Onsager's bound for 58 ions in an anisotropic harmonic trap

58 classical point ions move in three dimensions: 50 of kind A (charge q = 1) and 8 of kind B (charge q = 13). A pair at distance r has the energy qq′/r, and the trap gives each particle q(x² + y² + 16z²)/2. Enclose the lowest energy E₀.

Bounds are rounded outwards (lower ones down, upper ones up), and the balanced spring constants down. Gaps come from the printed bounds.

Onsager's idea is to smear each charge over a ball of radius a. By Newton's theorem that can only lower the repulsions, and it adds the self-energy 3q²/(5a). The result is a charged fluid, whose energy is convex in its density, so it can't lie below the fluid's equilibrium.

The fluid. A uniform ellipsoid with charge Q = 154 cancels the trap if its semi-axes have the product 3Q/18 = 77/3 and its depolarizing factors are 1/18, 1/18 and 8/9. The semi-axes X, Y, Z = 6.91003, 6.91003, 0.53754 balance spring constants of 0.99999, 0.99999, 15.99996, just below the true ones, which keeps the bound valid. Its energy is 0.9Q² R_F(X², Y², Z²) = 21344.4 × 0.216709 ≈ 4625.5, with Carlson's elliptic integral.

Smearing also raises a particle's trap energy by (9/5)qa². The two costs are least at a³ = (1/6)q, when the ball has the fluid's density, and then total 0.9q²/a. The table uses the unrounded a.
kind | a | cost each | cost in all
A | 0.5503 | 1.63541 | 81.8
B | 1.294 | 117.54347 | 940.3
Subtracting 1022.1 gives E₀ ≥ 3603.

The best of 300 numerical descents gives 3603 ≤ E₀ ≤ 3753. Smearing adds 37.86 to each of its second moments Σqx², which the table compares with the fluid's.
axis | fluid's edge | farthest particle | fluid's moment | crystal's | smeared crystal's
x | 6.91 | 5.96 | 1471 | 1254 | 1292
y | 6.91 | 5.87 | 1471 | 1248 | 1286
z | 0.54 | 0.00 | 8.900 | 0 | 37.86

Overlapping balls account for under 0.1% of the gap (uncertified, from unrounded values): 27 AA pairs within 1.10, the closest at 0.99. The rest is the smeared crystal's energy above the fluid's. Relative to the correlation energy, 872.5, by which the crystal undercuts the 4625.5 of the fluid, the gap is 17%. Other shapes, each at its best size, do no better:
smearing | lower bound | gap
hollow spheres | 3552 | 23%
Gaussian clouds | 3568 | 21%
balls of one radius, 1.149 | 3527 | 26%

By the virial theorem the trap holds a third of E₀, so in any ground state its energy is between 1201 and 1251.